Building the Kantorovich potential of four electrons on 8 sites of a simple cubic lattice

A finite lattice model has four electrons, at most one per site. The sites are A (2,0,0), B (0,1,0), C (1,1,0), D (2,1,0), E (3,1,0), F (1,2,0), G (2,2,0), H (2,1,1). The softened Coulomb pair energy 500/√(r² + 9) is rounded to w = 158, 151, 144, 139, 134, 118 at squared distances r² = 1, 2, 3, 4, 5, 9. The mean occupations are ρ = A 0.8, B 0.25, C 0.45, D 0.35, E 0.35, F 0.2, G 0.85, H 0.75. A plan is a mixture of configurations (lists of occupied sites) with these means, and V is the least mean repulsion of any plan. No quantum state with these occupations has less.

The pair energies are
    B   C   D   E   F   G   H
A 134 151 158 151 134 139 151
B     158 139 118 151 134 134
C         158 139 158 151 151
D             158 151 158 158
E                 134 151 151
F                     158 144
G                         151

Given any potential u on the sites, call a configuration's repulsion minus its sum of u its net energy. If c is the lowest of the 70 net energies, averaging gives V ≥ c + Σ u_i ρ_i. Start from the Hartree potential Σ_{j≠i} w_ij ρ_j, rounded: u = A 468, B 513, C 537, D 571, E 537, F 558, G 466, H 488. The lowest is BDEF, with c = 851 − 513 − 571 − 537 − 558 = −1328, so V ≥ −1328 + 2005.8 = 677.8.

If every lowest configuration has at most k electrons in a set S, but ρ(S) > k, raising u on S by δ gains δ(ρ(S) − k), until a fuller configuration ties. Each step scans many sets for an S with a large gain. It lists the configurations that are lowest, then one that ties with them soonest and its present net energy. A site written twice counts double, and is raised by 2δ.
1. S = AGH has ρ = 2.4 but gets none from BDEF. BEFH has 1 there, at 832 − 513 − 537 − 558 − 488 = −1264, so δ = 64. Now u = (532, 513, 537, 571, 537, 558, 530, 552), c = −1328, V ≥ 831.4.
2. S = G has ρ = 0.85 but gets none from BDEF, BEFH. AFGH has 1 there, at 877 − 532 − 558 − 530 − 552 = −1295, so δ = 33. Now u = (532, 513, 537, 571, 537, 558, 563, 552), c = −1328, V ≥ 859.45.
3. S = ACDEGH has ρ = 3.55 but gets at most 3 from AFGH, BDEF, BEFH. ADGH has 4 there, at 915 − 532 − 571 − 563 − 552 = −1303, so δ = 25. Now u = (557, 513, 562, 596, 562, 558, 588, 577), c = −1403, V ≥ 873.2.
4. S = ABC has ρ = 1.5 but gets 1 from ADGH, AFGH. ABEG has 2 there, at 827 − 557 − 513 − 562 − 588 = −1393, so δ = 10. Now u = (567, 523, 572, 596, 562, 558, 588, 577), c = −1413, V ≥ 878.2.
5. S = ABCDEFH has ρ = 3.15 but gets 3 from ABEG, ADGH, AFGH. ADFH has 4 there, at 896 − 567 − 596 − 558 − 577 = −1402, so δ = 11. Now u = (578, 534, 583, 607, 573, 569, 588, 588), c = −1446, V ≥ 879.85.
6. S = C has ρ = 0.45 but gets none from ABEG, ADFH, ADGH, AFGH. ACGH has 1 there, at 894 − 578 − 583 − 588 − 588 = −1443, so δ = 3. Now u = (578, 534, 586, 607, 573, 569, 588, 588), c = −1446, V ≥ 881.2.
7. S = CDEFG has ρ = 2.2 but gets 2 from ABEG, ACGH, ADFH, ADGH, AFGH. ACDG has 3 there, at 915 − 578 − 586 − 607 − 588 = −1444, so δ = 2. Now u = (578, 534, 588, 609, 575, 571, 590, 588), c = −1450, V ≥ 881.6.
8. S = EH has ρ = 1.1 but gets at most 1 from ABEG, ACDG, ACGH, ADFG, ADFH, ADGH, AFGH, BDEG. BDEH has 2 there, at 858 − 534 − 609 − 575 − 588 = −1448, so δ = 2. Now u = (578, 534, 588, 609, 577, 571, 590, 590), c = −1452, V ≥ 881.8.
9. S = ACDEEFGH has ρ = 4.1 but gets 4 from ABEG, ACGH, ADFH, ADGH, AFGH, BDEG, BDEH, BEGH. ACEG has 5 there, at 882 − 578 − 588 − 577 − 590 = −1451, so δ = 1. Now u = (579, 534, 589, 610, 579, 572, 591, 591), c = −1456, V ≥ 881.9.

The lowest configurations can now be mixed into ρ, and such a plan attains the bound:
probability | configuration | repulsion | sum of u
0.35 | ACGH | 151 + 139 + 151 + 151 + 151 + 151 = 894 | 2350
0.15 | ADFH | 158 + 134 + 151 + 151 + 158 + 144 = 896 | 2352
0.1 | ACEG | 151 + 151 + 139 + 139 + 151 + 151 = 882 | 2338
0.1 | ADGH | 158 + 139 + 151 + 158 + 158 + 151 = 915 | 2371
0.1 | BDEG | 139 + 118 + 134 + 158 + 158 + 151 = 858 | 2314
0.1 | BEGH | 118 + 134 + 134 + 151 + 151 + 151 = 839 | 2295
0.05 | ABEG | 134 + 151 + 139 + 118 + 134 + 151 = 827 | 2283
0.05 | AFGH | 134 + 139 + 151 + 158 + 144 + 151 = 877 | 2333
Hence V = 0.35·894 + 0.15·896 + 0.1·882 + 0.1·915 + 0.1·858 + 0.1·839 + 0.05·827 + 0.05·877 = 881.9, which is 120.54 below the mean field, Σ_{i<j} w_ij ρ_i ρ_j ≈ 1002.44. Relative to that 120.54, the gap was 169% initially, 19% after step 2, 1.7% after step 5, 0.25% after step 7 and 0.083% after step 8.

A state with this density exceeds V by its mean net energy above c. The next configurations are ACDG (2 above), ADEF (2 above), ADFG (2 above), AEFG (2 above), CDEG (2 above) and CDEH (2 above), which ties with two others. So any state with this density, quantum or classical, whose repulsion is at most 882.1 has at least 90% of its probability on the twelve lowest ones.